Freezing one spin at a time: a lower bound for a nine-site piece of the triangular lattice in the Hubbard model

The sites, with one orbital each, lie on a triangular grid:

 1   2   3   4
   5       6
     7   8
       9

The 12 nearest-neighbour bonds are 1–2–3–4, 7–8–9, 1–5, 2–5, 3–6, 4–6, 5–7, 6–8 and 7–9. The Hamiltonian is H = −t Σ hᵢⱼ + U Σ nᵢ↑nᵢ↓, where hᵢⱼ = Σσ (c†ᵢσ cⱼσ + h.c.) hops along a bond. Here t = 1 and U = 8, so energies are in units of t.

We bound E₀, the lowest energy of this finite lattice model with 10 electrons, from below using only 9×9 matrices.

Bounds are rounded outwards (lower ones down, upper ones up, after a tiny safety margin that can shift even round values), unless marked “about”. Gaps and percentages come from the printed numbers.

The one-electron levels are −2.732, −1.879 (twice), 0.347 (twice), 0.732, 1.532 (twice) and 2, so 10 free electrons close a shell below a gap of 0.385. Minimizing the one-body part and the interaction separately gives about −3.59. From above, the best determinant found, with Sᶻ = 1, gives 4.197 and a Lanczos vector of spin 1 over 15,876 determinants gives E₀ ≤ 3.065, a correlation energy of 1.132.

Every multiplet has a state with five electrons of each spin. Write H = H↑ + H↓, where H↑ has the up spins' one-body terms and half of the interaction. The down electrons don't move in H↑ (a Falicov–Kimball model), so its minimum is found by freezing them on five sites, raising those by 4, and filling the lowest five levels. H↓ has the same minimum. There are 126 patterns, in 24 symmetry classes, and all were bounded in interval arithmetic in <0.01 s. These are the lowest eight and the highest two. A bond is cut if just one of its ends holds a frozen electron.

frozen on | equivalent patterns | bonds cut | moving electrons there | energy ≥
{2, 3, 4, 6, 7} | 6 | 6 | 1.20 | 0.7519
{1, 3, 4, 6, 7} | 6 | 7 | 1.22 | 0.7890
{1, 2, 3, 5, 6} | 6 | 4 | 1.21 | 0.8840
{1, 2, 4, 5, 6} | 6 | 5 | 1.23 | 0.9460
{3, 4, 5, 6, 7} | 3 | 6 | 1.20 | 0.9523
{1, 2, 4, 5, 7} | 6 | 5 | 1.16 | 0.9569
{1, 2, 4, 5, 9} | 3 | 6 | 1.19 | 0.9673
{1, 2, 3, 5, 7} | 3 | 4 | 1.14 | 0.9702
{1, 3, 4, 5, 9} | 6 | 8 | 1.32 | 1.4903
{1, 4, 5, 6, 9} | 3 | 8 | 1.34 | 1.5375

With {2, 3, 4, 6, 7} frozen, the filled levels are −1.653, −1.290, 0.788, 0.889 and 2.017, and the next is 3.966. Before rounding, the filled levels add up to the table's first energy, so E₀ ≥ 2×0.7519 = 1.5038. That closes 77% of the distance from −3.59 to the upper bound and leaves 138% of the correlation energy.

Nothing yet makes the frozen and the moving electrons share one density, as the two spins do at Sᶻ = 0 in any multiplet. Adding Σ wᵢ(nᵢ↑ − nᵢ↓) to H↑ and subtracting it from H↓ leaves H unchanged, and keeps the halves mirror images. A moving electron now pays wᵢ and a frozen one −wᵢ. The table gives mean densities per spin and site for the pattern above, each rounded on its own, and tuned values of w, with w₁ = 0.

equivalent sites | frozen | moving | trial state | w
1, 4, 9 | 1/3 | 0.74 | 0.55 | 0
2, 3, 5, 6, 7, 8 | 2/3 | 0.46 | 0.56 | −0.02

lowest patterns now | bonds cut | filled levels' sum ≥ | Σw over the pattern | energy ≥
{2, 3, 4, 6, 7} | 6 | 0.6965 | −0.08 | 0.7765
{1, 3, 4, 6, 7} | 7 | 0.7170 | −0.06 | 0.7770
{1, 2, 3, 5, 6} | 4 | 0.8274 | −0.08 | 0.9074
{1, 2, 4, 5, 9} | 6 | 0.8775 | −0.04 | 0.9175
{1, 2, 4, 5, 6} | 5 | 0.8746 | −0.06 | 0.9346
{1, 2, 4, 5, 7} | 5 | 0.8837 | −0.06 | 0.9437

So E₀ ≥ 2×0.7765 = 1.5530, and the gap shrinks by 3%, to 134% of the correlation energy. For other U and electron numbers N the same steps give:

U | N | a lowest pattern at w = 0 | bonds cut | E₀ ≥ | with tuned w | E₀ ≤ (determinant)
−4 | 10 | {1, 2, 4, 7, 8} | 9 | −26.161 | −26.058 | −24.299
0.5 | 10 | {1, 4, 5, 6, 9} | 8 | −10.288 | −10.267 | −10.200
2 | 10 | {1, 3, 4, 6, 7} | 7 | −7.017 | −7.008 | −6.066
4 | 10 | {1, 3, 4, 6, 7} | 7 | −3.718 | −3.718 | −1.610
16 | 10 | {2, 3, 4, 6, 7} | 6 | 10.424 | 10.536 | 13.030
8 | 4 | {1, 2} | 3 | −8.773 | −8.678 | −6.752
8 | 6 | {1, 4, 9} | 6 | −9.815 | −9.191 | −6.434
8 | 8 | {1, 2, 4, 7} | 8 | −6.491 | −6.331 | −3.860
8 | 12 | {2, 3, 5, 6, 7, 8} | 6 | 15.545 | 16.051 | 17.416
8 | 14 | {1, 2, 3, 5, 6, 7, 8} | 4 | 33.126 | 33.284 | 34.204
8 | 16 | {1, 2, 3, 4, 5, 6, 7, 8} | 2 | 51.999 | 52.259 | 52.468